A strict-correlation bound on the ground state of two electrons hopping on 6 sites in a row

A finite lattice model has two spin-polarized electrons, at most one per site. The sites are at A 0, B 1, C 2, D 3, E 4, F 5. The Coulomb pair energy 36/r is rounded to w = 36, 18, 12, 9, 7 at distances r = 1, 2, 3, 4, 5. An attraction −w to B (−50 on the site itself) gives the rounded site energies v = A −36, B −50, C −36, D −18, E −12, F −9. With n_i counting the particles on site i, the Hamiltonian is Ĥ = T + Σ v_i n_i + W, where W is the total repulsion and T hops with amplitude −t = −5 along the bonds AB, BC, CD, DE, EF. E₀ is its lowest eigenvalue.

Bounds are rounded outwards (lower ones down, upper ones up). Gaps come from the printed numbers.

The pair energies are
   B  C  D  E  F
A 36 18 12  9  7
B    36 18 12  9
C       36 18 12
D          36 18
E             36

Upper bounds. Without hopping, the best configuration (list of occupied sites) is AC, with repulsion 18 and site energy −72, so E₀ ≤ −54. A trial vector from diagonalizing 15 states gives E₀ ≤ −62.28, with ⟨n⟩ = A 0.47, B 0.58, C 0.48, D 0.28, E 0.15, F 0.04. Gaps are relative to the 8.28 that hopping gains.

Lower bounds. For any potential u, Ĥ = (T + Σ (v_i + u_i) n_i) + (W − Σ u_i n_i). The first part describes free fermions, and is at least the sum of its lowest filled levels, which are rounded down here. The second is classical, and is at least its minimum over the 15 configurations.
1. Take u = 0. The filled levels sum to −53.01 − 36.83 = −89.84. The classical minimum is 7, at AF. So E₀ ≥ −82.84 (gap 248%).
2. Take u = −v, which leaves bare hopping. The filled levels sum to −9.01 − 6.24 = −15.25. The classical minimum is 18 − 72 = −54, at AC. So E₀ ≥ −69.25 (gap 84%).
3. Take the mean field of the trial occupations, Σ_{j≠i} w_ij ⟨n_j⟩, rounded and shifted: u = (10, 16, 18, 14, 6, 0). The filled levels sum to −37.51 − 24.31 = −61.82. The classical minimum is 12 − 24 = −12, at AD (tied with BD). So E₀ ≥ −73.82 (gap 139%).
4. Maximize over u, which is Kohn–Sham theory with the strictly correlated functional, and round: u = (20, 33, 22, 9, 3, 0). The filled levels sum to −23.59 − 17.74 = −41.33. The classical minimum is 18 − 42 = −24, at AC (tied with BD, BE and BF). So E₀ ≥ −65.33 (gap 37%).

Before u is rounded, mixtures of the free ground states and of the classical minima share one density, A 0.45, B 0.55, C 0.45, D 0.30, E 0.19, F 0.06 (uncertified). The determinant of the filled levels is itself a trial state, with energy at most −60.8. The gap of 3.05 has two sources: the trial vector lies 0.80 above step 4's sum of levels and 2.25 above its classical minimum. Eight of the vector's likeliest configurations are
configuration | repulsion W | Σu | W − Σu above its minimum | probability
AC | 18 | 42 | 0 | 0.306
BD | 18 | 42 | 0 | 0.200
BC | 36 | 55 | 5 | 0.166
BE | 12 | 36 | 0 | 0.122
AD | 12 | 29 | 7 | 0.081
AB | 36 | 53 | 7 | 0.051
BF | 9 | 33 | 0 | 0.036
AE | 9 | 23 | 10 | 0.023

Changing the hopping, with u optimized anew and each gap relative to that hopping's gain:
t | E₀ ≥, with u = 0 | E₀ ≥, best u | E₀ ≤ | gap
1 | −79.2 | −55.12 | −54.54 | 107%
2 | −79.7 | −57.40 | −55.89 | 80%
5 | −82.9 | −65.33 | −62.28 | 37%
8 | −87.7 | −73.48 | −70.07 | 21%
20 | −115.8 | −106.85 | −104.31 | 5.0%
80 | −294.0 | −287.36 | −284.72 | 1.1%